Positive operators on three qubits: is AB + BA ≥ 0?

X, Y, Z are Pauli matrices, and a string is a product of them. Show that A and B are nonnegative, and decide whether AB + BA ≥ 0, as it would be for numbers.
  (a) A = 8 − 4Z₁ − 3X₃ + Z₂Z₃; B = 5 − 4X₁Z₂ + X₃
  (b) A = 5 − Z₁ − X₃ + 3Z₂Z₃; B = 4 + X₁Z₂ − 3X₃
  (c) A = 9 + 4Z₁ + 4X₃ − Z₂Z₃; B = 6 + 4X₁Z₂ − 2X₃
  (d) A = 8 − 3Z₁ − 4X₃ + 3Z₂Z₃; B = 6 + 4X₁Z₂ − X₃

Bounds are rounded outwards (lower ones down, upper ones up).

(a) A sum Σ aP of mutually anticommuting strings squares to Σ a², so it is at least −√(Σ a²). Splitting the terms into such groups,
  −3X₃ + Z₂Z₃ ≥ −√(9 + 1) = −√10
  −4Z₁ ≥ −4
and A ≥ 4 − √10 ≥ 0.83. Likewise
  −4X₁Z₂ + X₃ ≥ −5 (term by term)
and B ≥ 0. If A and B commuted, that would settle it. But AB − BA = 32iY₁Z₂ + 2iZ₂Y₃.

Anticommuting pairs drop out of the symmetric product: AB + BA = 74 − 8Z₁X₃ − 40Z₁ + 24X₁Z₂X₃ − 14X₃ − 8X₁Z₃ + 10Z₂Z₃ − 64X₁Z₂. The question is whether M = AB + BA = 74 + 2H is nonnegative, where H = −4Z₁X₃ − 20Z₁ + 12X₁Z₂X₃ − 7X₃ − 4X₁Z₃ + 5Z₂Z₃ − 32X₁Z₂.

Take the state (unnormalized, with Z = 1 on ↑):
  |↑↑↓⟩ + 7|↑↓↑⟩ − |↑↓↓⟩ − 4|↓↓↑⟩ + 2|↓↓↓⟩ on sites 1, 2 and 3, with ⟨Z₁⟩ = 31/71, ⟨X₃⟩ = −30/71, ⟨X₁Z₂⟩ = 60/71, ⟨X₁Z₃⟩ = −52/71, ⟨Z₁X₃⟩ = 2/71, ⟨Z₂Z₃⟩ = −61/71, ⟨X₁Z₂X₃⟩ = −36/71
This gives ⟨H⟩ = −4·(2/71) − 20·(31/71) + 12·(−36/71) − 7·(−30/71) − 4·(−52/71) + 5·(−61/71) − 32·(60/71) = −2867/71 ≤ −40.3802. Then ⟨M⟩ = 74 + 2·(−2867/71) = −480/71 ≤ −6.7605, so the inequality is false. M's least eigenvalue (uncertified) is about −7.654.

(b) Grouping the terms,
  −X₃ + 3Z₂Z₃ ≥ −√(1 + 9) = −√10
  −Z₁ ≥ −1
and A ≥ 4 − √10 ≥ 0.83. Likewise
  X₁Z₂ − 3X₃ ≥ −4 (term by term)
and B ≥ 0. But AB − BA = −2iY₁Z₂ − 18iZ₂Y₃.

Now AB + BA = 46 + 6Z₁X₃ − 8Z₁ − 2X₁Z₂X₃ − 38X₃ + 6X₁Z₃ + 24Z₂Z₃ + 10X₁Z₂. The question is whether M = AB + BA = 46 + 2H is nonnegative, where H = 3Z₁X₃ − 4Z₁ − X₁Z₂X₃ − 19X₃ + 3X₁Z₃ + 12Z₂Z₃ + 5X₁Z₂.

Take the state:
  3|↑↑↑⟩ + 5|↑↑↓⟩ − 2|↓↑↑⟩ − 3|↓↑↓⟩ on sites 1, 2 and 3, with ⟨Z₁⟩ = 21/47, ⟨X₃⟩ = 42/47, ⟨X₁Z₂⟩ = −42/47, ⟨X₁Z₃⟩ = ⟨Z₁X₃⟩ = 18/47, ⟨Z₂Z₃⟩ = −21/47, ⟨X₁Z₂X₃⟩ = −38/47
This gives ⟨H⟩ = 3·(18/47) − 4·(21/47) + 38/47 − 19·(42/47) + 3·(18/47) + 12·(−21/47) + 5·(−42/47) = −1198/47 ≤ −25.4893. Then ⟨M⟩ = 46 + 2·(−1198/47) = −234/47 ≤ −4.9787, so the inequality is false. M's least eigenvalue is about −5.065.

(c) Grouping the terms,
  4X₃ − Z₂Z₃ ≥ −√(16 + 1) = −√17
  4Z₁ ≥ −4
and A ≥ 5 − √17 ≥ 0.87. Likewise
  4X₁Z₂ − 2X₃ ≥ −6 (term by term)
and B ≥ 0. But AB − BA = 32iY₁Z₂ + 4iZ₂Y₃.

Now AB + BA = 92 − 16Z₁X₃ + 48Z₁ + 32X₁Z₂X₃ + 12X₃ − 8X₁Z₃ − 12Z₂Z₃ + 72X₁Z₂. The question is whether M = AB + BA = 92 + 4H is nonnegative, where H = −4Z₁X₃ + 12Z₁ + 8X₁Z₂X₃ + 3X₃ − 2X₁Z₃ − 3Z₂Z₃ + 18X₁Z₂.

Take the state:
  |↑↑↑⟩ + |↑↑↓⟩ − 3|↑↓↑⟩ − 4|↑↓↓⟩ − 2|↓↑↑⟩ − |↓↑↓⟩ − 2|↓↓↑⟩ − 7|↓↓↓⟩ on sites 1, 2 and 3, with ⟨Z₁⟩ = −31/85, ⟨X₃⟩ = 58/85, ⟨X₁Z₂⟩ = −74/85, ⟨X₁Z₃⟩ = −46/85, ⟨Z₁X₃⟩ = −6/85, ⟨Z₂Z₃⟩ = 11/17, ⟨X₁Z₂X₃⟩ = −64/85
This gives ⟨H⟩ = −4·(−6/85) + 12·(−31/85) + 8·(−64/85) + 3·(58/85) − 2·(−46/85) − 3·(11/17) + 18·(−74/85) = −123/5 = −24.6. Then ⟨M⟩ = 92 + 4·(−24.6) = −6.4, so the inequality is false. M's least eigenvalue is about −6.976.

(d) Grouping the terms,
  −4X₃ + 3Z₂Z₃ ≥ −√(16 + 9) = −5
  −3Z₁ ≥ −3
and A ≥ 0. Likewise
  4X₁Z₂ − X₃ ≥ −5 (term by term)
and B ≥ 1. But AB − BA = −24iY₁Z₂ − 6iZ₂Y₃.

Now AB + BA = 104 + 6Z₁X₃ − 36Z₁ − 32X₁Z₂X₃ − 64X₃ + 24X₁Z₃ + 36Z₂Z₃ + 64X₁Z₂. The question is whether M = AB + BA = 104 + 2H is nonnegative, where H = 3Z₁X₃ − 18Z₁ − 16X₁Z₂X₃ − 32X₃ + 12X₁Z₃ + 18Z₂Z₃ + 32X₁Z₂.

Take these blocks side by side:
  3|↑↑⟩ − |↓↑⟩ on sites 1 and 2, with ⟨X₁⟩ = ⟨X₁Z₂⟩ = −3/5, ⟨Z₁⟩ = 4/5, ⟨Z₂⟩ = 1
  3|↑⟩ + 5|↓⟩ on site 3, with ⟨X₃⟩ = 15/17, ⟨Z₃⟩ = −8/17
A term's mean is the product of its parts' means in the blocks. This gives ⟨H⟩ = 3·(4/5)·(15/17) − 18·(4/5) − 16·(−3/5)·(15/17) − 32·(15/17) + 12·(−3/5)·(−8/17) + 18·(−8/17) + 32·(−3/5) = −4788/85 ≤ −56.3294. Then ⟨M⟩ = 104 + 2·(−4788/85) = −736/85 ≤ −8.6588, so the inequality is false. M's least eigenvalue is about −8.846.